Certifying the spin gap of a wheel with 8 spokes in the Hubbard model

The nine sites have one orbital each, and the 16 bonds are 1–2–…–9, 1–8, 1–9, 2–9, 3–9, 4–9, 5–9, 6–9 and 7–9. The Hamiltonian is H = −t Σ hᵢⱼ + U Σ nᵢ↑nᵢ↓, where hᵢⱼ = Σσ (c†ᵢσ cⱼσ + h.c.) hops along a bond. Here t = 1 and U = 1, so energies are in units of t.

For nine electrons in this finite lattice model, E(S) is the lowest energy with total spin S. Which spin lies lowest, and by how much?

Bounds are rounded outwards (lower ones down, upper ones up, after a tiny safety margin that can shift even round values). Gaps and percentages come from the rounded numbers.

The one-electron levels are −4, −1.414 (twice), 0 (twice), 1.414 (twice) and 2 (twice), so nine free electrons leave an open shell, with three in the two orbitals at 0. That level is spanned by |1⟩ − |3⟩ + |5⟩ − |7⟩ and |2⟩ − |4⟩ + |6⟩ − |8⟩, which share no site. The odd ring on sites 1, 8 and 9 puts the graph outside Lieb's theorem. The table has the first four of the five possible spins.

S | multiplets | free electrons | E(S) ≤ (numerical eigenvector)
1/2 | 8,820 | −13.66 | −11.529
3/2 | 5,760 | −12.24 | −10.340
5/2 | 1,215 | −9.41 | −7.982
7/2 | 80 | −6.00 | −5.277

The trial states suggest Δ = E(3/2) − E(1/2) ≈ 1.189, but a positive lower bound on Δ needs a lower bound on E(3/2) above −11.529. We minimize ⟨H⟩ over moments for which ⟨A†B⟩ is a positive semidefinite matrix, and verify the dual solution in interval arithmetic. The sector enters as ⟨A†Z⟩ = 0 for Z = Σnᵢ − 9 and the total Sᶻ − S and S⁺, which annihilate a multiplet's top state. Moments are averaged over the 16 permutations of the sites that preserve H. Rung 0 draws A and B from 1, cᵢσ, nᵢ, nᵢ↑nᵢ↓, cᵢ↑cᵢ↓ and the spins Sᵢ, and each later rung adds a family, all together with adjoints, spin-rotated images and i ↔ j.

rung | added | moments | seconds | E(1/2) ≥ | E(3/2) ≥ | Δ ≥ | Δ ≤
0 | – | 59 and 59 | 0.07 | −13.402 | −12.001 | −0.472 | 3.062
1 | nᵢ↓cᵢ↑ on the 9 sites | 81 and 81 | 0.08 | −11.803 | −10.568 | 0.961 | 1.463
2 | Sᶻᵢcⱼ↑ + S⁻ᵢcⱼ↓ on the 16 bonds | 219 and 219 | 0.4 | −11.695 | −10.476 | 1.053 | 1.355
3 | Sᶻᵢcₖ↑ + S⁻ᵢcₖ↓ on the 20 pairs i, k two bonds apart | 523 and 523 | 2.4 | −11.584 | −10.423 | 1.106 | 1.244
4 | c†ᵢσ cⱼσ′ and cᵢσ cⱼσ′ on the 16 bonds | 662 and 662 | 3.3 | −11.583 | −10.415 | 1.114 | 1.243
5 | nᵢcⱼ↑ on the 16 bonds | 924 and 924 | 11 | −11.579 | −10.402 | 1.127 | 1.239
6 | c†ⱼ↓cᵢ↑cᵢ↓ on the 16 bonds | 1250 and 1250 | 13 | −11.574 | −10.382 | 1.147 | 1.234

Rung 1 is the first to prove Δ > 0, and the last bracket is 7.3% as wide as the expected gap. For the other spins, rung 0 without the condition on S⁺ gives E(S) ≥ −9.172 for all S ≥ 5/2. So the ground state is a doublet, and these bounds put every other spin at least 1.147 higher. The differences of each rung's two lower bounds, 1.235, 1.219, 1.161, 1.168, 1.177 and 1.192 from rung 1 on, are only estimates. At rung 6, a rotation-invariant mixture with only ⟨S²⟩ ≥ 15/4 has 572 moments and gives E(3/2) ≥ −11.013, a loss of 0.631. Keeping Sᶻ = 3/2 but dropping the condition on S⁺ gives −10.382, with no loss at these digits.

Some uncertified moments at rung 6, beside the symmetry-averaged trial states', are:

moment | S = 1/2, optimum | S = 1/2, trial | S = 3/2, optimum | S = 3/2, trial
⟨Sᶻ₁⟩ | 0.063 | 0.063 | 0.189 | 0.189
⟨Sᶻ₉⟩ | −0.004 | −0.005 | −0.011 | −0.013
⟨h₁₂⟩ | 1.017 | 1.021 | 0.844 | 0.848
⟨h₁₉⟩ | 0.670 | 0.670 | 0.669 | 0.670
electrons per orbital at −4.000 | 1.996 | 1.996 | 1.996 | 1.995
electrons per orbital at −1.414 | 1.988 | 1.988 | 1.973 | 1.988
electrons per orbital at 0.000 | 1.481 | 1.492 | 1.017 | 1.002
electrons per orbital at 1.414 | 0.024 | 0.015 | 0.503 | 0.504
electrons per orbital at 2.000 | 0.009 | 0.007 | 0.009 | 0.008

For other values of U the first rungs give these lower bounds on Δ.

U | E(1/2) ≤ | E(3/2) ≤ | difference | rung 1 | rung 2 | rung 3 | rung 4 | rung 5 | rung 6
−8 | −38.232 | −32.447 | 5.785 | 4.306 | 4.510 | 4.750 | 4.812 | 4.903 | 5.227
−2 | −18.644 | −16.600 | 2.044 | 1.567 | 1.642 | 1.719 | 1.769 | 1.803 | 1.902
2 | −9.645 | −8.641 | 1.004 | 0.379 | 0.644 | 0.758 | 0.773 | 0.801 | 0.854
4 | −6.605 | −5.915 | 0.690 | −0.703 | −0.050 | 0.149 | 0.162 | 0.195 | 0.289
8 | −3.631 | −3.270 | 0.361 | −1.352 | −0.264 | −0.084 | −0.073 | −0.055 | 0.012
16 | −1.965 | −1.767 | 0.198 | −0.949 | −0.012 | 0.057 | 0.063 | 0.071 | 0.090